A two-electron GaAs quantum dot in a magnetic field

Two electrons move in a continuous plane with ħω₀ = 5 meV of parabolic confinement and a perpendicular field of 0.8 T. GaAs is modelled by one band with m* = 0.067, dielectric constant 12.4 and |g*| = 0.44, taking 1 hartree = 27211.4 meV and μ_B = 0.057884 meV/T as exact. Is the ground state a singlet or a triplet?

Bounds on ε, on energies and on the fields at which levels change order are rounded outwards (lower ones down, upper ones up). Percentages come from the printed bounds.

In meV, ½ħω_c = 0.057884 × 0.8/0.067 = 0.691152, ħω = √(5² + 0.691152²) = 5.04754, and the effective hartree is 27211.4 × 0.067/12.4² = 11.8572. So the relative motion is p² + r²/4 + λ/r with λ = √(11.8572/5.04754) = 1.53268. If λ/r raises its lowest level of angular momentum m by ε, the energy is 5.04754(2 + m + ε) − 0.691152m, less 0.44 × 0.057884 × 0.8 = 0.020375 for the triplets of odd m. Only m ≥ 0 can win.

In the free state, Bazley gives ε ≥ min(λ/⟨r⟩, 2), and first order ε ≤ λ⟨r⟩/(2m + 1). The tangent 1/r ≥ 3/2a − r²/2a³ leaves an oscillator.
m | ⟨r⟩ | Bazley | a | tangent | first order
0 | √(π/2) | 1.222 | 1.8 | 1.2772 + 1(√0.4744 − 1), so 0.965 | 1.921
1 | (3/2)√(π/2) | 0.815 | 2.2 | 1.0450 + 2(√0.7121 − 1), so 0.732 | 0.961
2 | (15/8)√(π/2) | 0.652 | 2.6 | 0.8842 + 3(√0.8256 − 1), so 0.610 | 0.721

Now let f be that state times n powers of r. Rayleigh–Ritz gives upper bounds, and the inner projection λ/r ≥ λ|g⟩⟨g|r|g⟩⁻¹⟨g|, on the functions g = (free Hamiltonian − energy)f, gives lower ones.
m | at λ = 0 | simple bounds | n = 8
0 | 10.095 | [16.263, 19.792] | [17.18579, 17.18580]
1 | 14.431 | [18.544, 19.282] | [18.93628, 18.93629]
2 | 18.808 | [22.098, 22.448] | [22.31966, 22.31967]
The tangent at a = 2.9 puts m = 3 above 25.833 even with the Zeeman term, and rises by about 4.0 for each further m. So the ground state is the m = 0 singlet, with the m = 1 triplet 1.75048 to 1.75050 meV higher. Of the listed m, the simple bounds would leave m = 0 and 1 open.

The first five m have these energies at other fields, where a higher m may lie lower.
B (T) | ħω | λ | m = 0 | m = 1 | m = 2 | m = 3 | m = 4
0 | √(25 + 0²) = 5.000 | 1.540 | [17.049, 17.050] | [19.482, 19.483] | [23.494, 23.495] | [27.952, 27.953] | [32.600, 32.601]
0.2 | √(25 + 0.1728²) = 5.003 | 1.539 | [17.058, 17.059] | [19.314, 19.315] | [23.162, 23.163] | [27.444, 27.445] | [31.928, 31.929]
0.4 | √(25 + 0.3456²) = 5.012 | 1.538 | [17.083, 17.084] | [19.168, 19.169] | [22.855, 22.856] | [26.968, 26.969] | [31.293, 31.294]
1.2 | √(25 + 1.037²) = 5.106 | 1.524 | [17.353, 17.354] | [18.784, 18.785] | [21.884, 21.885] | [25.375, 25.376] | [29.119, 29.120]
1.6 | √(25 + 1.3823²) = 5.1876 | 1.512 | [17.585, 17.586] | [18.711, 18.712] | [21.547, 21.548] | [24.758, 24.759] | [28.245, 28.246]
2.4 | √(25 + 2.073²) = 5.413 | 1.480 | [18.226, 18.227] | [18.780, 18.781] | [21.145, 21.146] | [23.857, 23.858] | [26.890, 26.891]

These selected pairs of levels provably change order:
m | n | between (T) | width/upper end | time
0 and 1 | 2 | 3.229 and 3.291 | 1.9% | 0.33 s
0 and 1 | 3 | 3.2496 and 3.2509 | 0.040% | 0.30 s
0 and 1 | 4 | 3.24986 and 3.24992 | 0.0018% | 0.27 s
0 and 1 | 6 | 3.24987 and 3.24988 | 0.00031% | 0.26 s
1 and 3 | 8 | 11.38689 and 11.38690 | 8.8×10⁻⁵% | 0.25 s
1 and 2 | 8 | 10.83207 and 10.83208 | 9.2×10⁻⁵% | 0.27 s